A Delsarte–Yudin test of a cyclic code of length 6 and dimension 6 over GF(2) as a ground state of exp(−2r)/r on S⁵

N = 64 classical particles lie on the unit sphere in ℝ⁶, and r is the chord between two. The energy E sums exp(−2r)/r over all 2016 pairs, and E₀ is its minimum. The candidate is the sequences of length 6 over GF(2) that obey the linear recurrence with characteristic polynomial z⁶ + 1, with each symbol replaced by ±1 and the whole vector normalized.

Bounds are rounded outwards (lower ones down, upper ones up). Unlike other decimals, differences from a bound (also as percentages) use its printed value, and shares of the slack are rounded so that they add up.

Words that differ in w places have the inner product 1 − (1/3)w. The code is linear, and listing it gives each word's partners as 6 at w = 1, 15 at w = 2, 20 at w = 3, 15 at w = 4, 6 at w = 5, 1 at w = 6.

Write exp(−2r)/r as f(t), with t = x·y = 1 − r²/2. The zonal polynomials of S⁵ are P₁ = t, P₂ = (6t² − 1)/5, P₃ = (8t³ − 3t)/5, P₄ = (80t⁴ − 48t² + 3)/35, P₅ = (24t⁵ − 20t³ + 3t)/7, P₆ = (112t⁶ − 120t⁴ + 30t² − 1)/21, … Decimals are calculated from unrounded values, and then rounded.
t | partners n | f | P₂ | P₃ | P₄ | P₅
−1 | 1 | 0.0091578 | 1 | −1 | 1 | −1
−2/3 | 6 | 0.014215 | 1/3 | −2/27 | −41/567 | 62/567
−1/3 | 15 | 0.023368 | −1/15 | 19/135 | −109/2835 | −29/567
0 | 20 | 0.041794 | −1/5 | 0 | 3/35 | 0
1/3 | 15 | 0.086014 | −1/15 | −19/135 | −109/2835 | 29/567
2/3 | 6 | 0.23925 | 1/3 | 2/27 | −41/567 | −62/567
So E/N = ½ Σ n f = 2.0033. The candidate's structure factors S_k = 1 + Σ n P_k are S₁ = 0, S₂ = 0, S₃ = 0, S₄ = 320/189, S₅ = 0, S₆ = 8192/5103, so it's a 3-design. Any configuration's S_k are sums of squares, and for h = Σ c_k P_k,
2E/N = 64c₀ − h(1) + Σ n (f − h) + Σ_(k≥1) c_k S_k.
A bound needs h ≤ f and c₁, c₂, … ≥ 0.

In an ideal 5-design, the 63 partners would have Σt = −1, Σt² = 29/3, Σt³ = −1, Σt⁴ = 3, Σt⁵ = −1. Gauss quadrature puts them at the roots of 296t³ + 120t² − 81t − 15, that is at −0.6944, −0.1619, 0.4509, with weights 8.79, 31.57, 22.65. Let h touch f nearby. The divided differences of f at −2/3, −2/3, −1/5, −1/5, 1/2, 1/2 are
order 0: 0.014215, 0.014215, 0.029126, 0.029126, 0.13534, 0.13534
order 1: 0.019836, 0.031953, 0.049737, 0.15173, 0.40601
order 2: 0.025964, 0.03811, 0.1457, 0.36325
order 3: 0.026027, 0.09222, 0.31079
order 4: 0.056737, 0.18735
order 5: 0.11195
Newton's products expand as
t + 2/3 = 2/3 + P₁
(t + 2/3)² = 11/18 + (4/3) P₁ + (5/6) P₂
(t + 2/3)²(t + 1/5) = 31/90 + (391/360) P₁ + (23/18) P₂ + (5/8) P₃
(t + 2/3)²(t + 1/5)² = 2699/10800 + (793/900) P₁ + (182/135) P₂ + (13/12) P₃ + (7/16) P₄
(t + 2/3)²(t + 1/5)²(t − 1/2) = 473/21600 + (527/3600) P₁ + (52/135) P₂ + (443/720) P₃ + (259/480) P₄ + (7/24) P₅
So h = 0.068901 + 0.1491 P₁ + 0.17451 P₂ + 0.14661 P₃ + 0.08523 P₄ + 0.032653 P₅. The slack f − h = (t + 2/3)²(t + 1/5)²(t − 1/2)² f⁽⁶⁾(ξ)/720 is nonnegative, like every derivative of f. Hence E₀/N ≥ (64c₀ − h(1))/2 ≈ (64 × 0.068901 − 0.657)/2, and
1.876 ≤ E₀/N ≤ 2.004.

These bounds differ by 0.128, which is 33% of the 0.386 saved over random positions. Of the slack, 3.5% comes from t = −1, 0.7% from t = −1/3, 3.9% from t = 0, 7.6% from t = 1/3, 27.5% from t = 2/3 and 56.8% from S₄. The candidate is not a ground state: numerical descent reaches a verified E/N ≤ 1.889, which is below the candidate's E/N by 0.114, or 89% of the gap. So 1.876 ≤ E₀/N ≤ 1.889.

Lower degrees give 1.27 (degree 1, contacts at −0.016), 1.54 (degree 2, contacts at −1, 0.14), 1.79 (degree 3, contacts at −0.436, 0.349) and 1.85 (degree 4, contacts at −1, −0.305, 0.41).